SU(3) fermions at fillings 1/3, 2/3 and 5/2 of the n = 1 Landau level, with dipolar repulsion

Fermions with three degenerate flavours on the infinite plane are confined to the n = 1 Landau level, with ν particles per flux quantum. Lengths are in magnetic lengths. Parallel dipoles stand side by side in a frozen Gaussian transverse state with oscillator length 0.3. The net contact term is tuned to zero, and the rest falls as 1/r³. The pair potential is v(r) = (4/√π) ∫₀^∞ s² exp(−s²r²) ds/(1 + 0.18s²)^(3/2). The level's form factor is F = 1 − (1/2)x, with x = k². We bound ε, the least interaction energy per particle less the uniform mean field, over all flavour states, in this projected model.

Bounds are rounded outwards: lower ones and their terms down, and upper ones (the trial states' energies) up. Gaps and percentages come from the printed numbers.

The guiding centres Rⱼ have a structure factor s = ⟨|Σⱼ exp(ik·Rⱼ)|²⟩/N ≥ 0, averaged over angles and without the mean density's peak. Write x = k² and [f] = ∫s f exp(−x/2) dx. A particle has on average aₘ = 2ν − 2(−1)ᵐ + [Lₘ] ≥ 0 partners of relative angular momentum m, with Laguerre's Lₘ(x). Swapping a pair's flavours gives −(−1)ᵐ, so the SU(3) generators' structure factor, also nonnegative, has moments [Lₘ]′ = 16/3 − (4/3)aₘ for even m and −16/3 + (2/3)aₘ for odd m. Pairs of holes can't be negative in number either, so aₘ ≥ 16 − 24/ν for odd m and 8 − 12/ν for even m. With U = (1 − (1/2)x)² v̂/(4π), ε = ε₀ + [U]/2, where ε₀ = −½∫U exp(−x/2) dx = −0.68609, rounded down. Since s ≥ 0, any W ≤ U has [W] ≤ [U], and any Y ≥ 0 has [Y] ≥ 0. A certificate is a W whose moment the constraints bound from below. Interval arithmetic proves each inequality for all x > 0.

ν = 1/3.
W = (8627/30000)L₀ + 0.2836L₂ + 0.031L₃ = 3613/6000 − 0.6602x + 0.3766x²/2 − 0.031x³/6 ≤ U
Y = 0.0001L₀ ≥ 0

x | 0.5 | 1 | 2.5 | 4 | 9.2 | 15
U | 0.5788 | 0.2325 | 0.0480 | 0.6731 | 6.445 | 16.77
W | 0.3185 | 0.1251 | 0.0478 | 0.6435 | 6.443 | 15.63
Y | 0.0001 | 0.0001 | 0.0001 | 0.0001 | 0.0001 | 0.0001

So [W] − [Y]′ = 1.0798 − (3613/3000)ν + 0.2877a₀ + 0.2836a₂ + 0.031a₃, and ε ≥ −0.6861 + 0.3391 = −0.3470.

ν = 2/3.
W = 0.274L₀ + 0.269L₂ + 0.023L₃ = 0.566 − 0.607x + 0.338x²/2 − 0.023x³/6 ≤ U

x | 0.5 | 1 | 2.2 | 4 | 7 | 13
U | 0.5788 | 0.2325 | 0.0079 | 0.6731 | 3.470 | 12.88
W | 0.3043 | 0.1242 | 0.0077 | 0.5967 | 3.283 | 12.81

So [W] = 1.04 − 1.132ν + 0.274a₀ + 0.269a₂ + 0.023a₃, and ε ≥ −0.6861 + 0.1426 = −0.5435.

ν = 5/2.
W = (106/375)L₀ + 0.279L₂ + 0.028L₃ = 1769/3000 − 0.642x + 0.363x²/2 − 0.028x³/6 ≤ U
Y = 0.001L₀ ≥ 0

x | 0.5 | 1 | 2.4 | 4 | 7 | 10.4 | 15
U | 0.5788 | 0.2325 | 0.0310 | 0.6731 | 3.470 | 8.319 | 16.77
W | 0.3135 | 0.1245 | 0.0298 | 0.6270 | 3.389 | 8.295 | 16.05
Y | 0.0010 | 0.0010 | 0.0010 | 0.0010 | 0.0010 | 0.0010 | 0.0010

So [W] − [Y]′ ≥ 0.09446 + 0.284(a₀ − 16/5) + 0.279(a₂ − 16/5) + 0.028(a₃ − 32/5), and ε ≥ −0.68609 + 0.04723 = −0.63886.

Upper bounds come from Hartree–Fock states with full flavours and one partly filled. Uniform occupation f of a flavour gives its particles fε₀.

State | ν = 1/3 | ν = 2/3 | ν = 5/2
uniform occupation | −0.228 | −0.457 | −0.6174
stripes | −0.291 (period 4.9) | −0.488 (period 4.9) | −0.6276 (period 5)
triangular Wigner crystal | −0.294 | −0.490 (of holes) | −0.6244
triangular crystal of 2-particle bubbles | −0.293 | −0.489 (of holes) | −0.6277
triangular crystal of 3-particle bubbles | −0.260 | −0.473 (of holes) | −0.6263

Optimized lower bounds follow, first from the pair constraints up to a given m, and last with one group of them left out.

Constraints | ν = 1/3 | ν = 2/3 | ν = 5/2 | Time
s ≥ 0 alone | −0.687 | −0.687 | −0.6861 | –
m ≤ 1 | −0.687 | −0.687 | −0.6861 | 0.03 s
m ≤ 3 | −0.347 | −0.543 | −0.6381 | 0.05 s
m ≤ 5 | −0.347 | −0.543 | −0.6381 | 0.08 s
m ≤ 7 | −0.347 | −0.543 | −0.6381 | 0.1 s
m ≤ 11 | −0.346 | −0.543 | −0.6381 | 0.2 s
m ≤ 15 | −0.346 | −0.543 | −0.6381 | 0.3 s
m ≤ 19 | −0.346 | −0.543 | −0.6381 | 0.4 s
m ≤ 19 without aₘ ≥ 0 | −0.687 | −0.687 | −0.6381 | –
m ≤ 19 without the flavour channel | −0.346 | −0.543 | −0.6381 | –
m ≤ 19 without hole pairs | – | – | −0.6861 | –

With gaps relative to the best trial energy:
At ν = 1/3, −0.346 ≤ ε ≤ −0.294 (18%); at maximal polarization, the pair constraints of the one partly filled flavour give ε ≥ −0.344.
At ν = 2/3, −0.543 ≤ ε ≤ −0.490 (11%); at maximal polarization, the pair constraints of the one partly filled flavour give ε ≥ −0.516.
At ν = 5/2, −0.6381 ≤ ε ≤ −0.6277 (1.7%); at maximal polarization, the pair constraints of the one partly filled flavour give ε ≥ −0.6375.

The first amplitudes at the relaxations' optima are uncertified, and 0 means under 0.0005.

m | 0 | 1 | 2 | 3 | 4 | 5 | 6 | 7
pseudopotential Vₘ | 0.516 | 0.145 | 0.383 | 0.0943 | 0.0399 | 0.0225 | 0.0148 | 0.0106
ν = 1/3: aₘ with pair constraints | 0 | 0.08 | 0 | 0 | 0 | 5.32 | 0.76 | 0
in the best trial state | 0 | 0.28 | 0 | 1.40 | 0 | 2.08 | 0 | 1.51
ν = 2/3: aₘ with pair constraints | 0 | 2.28 | 0 | 0 | 3.93 | 2.00 | 0 | 0
in the best trial state | 0 | 2.14 | 0 | 2.70 | 0 | 3.04 | 0 | 2.76
ν = 5/2: aₘ with pair constraints | 3.20 | 6.64 | 3.20 | 6.40 | 3.43 | 7.47 | 3.20 | 6.40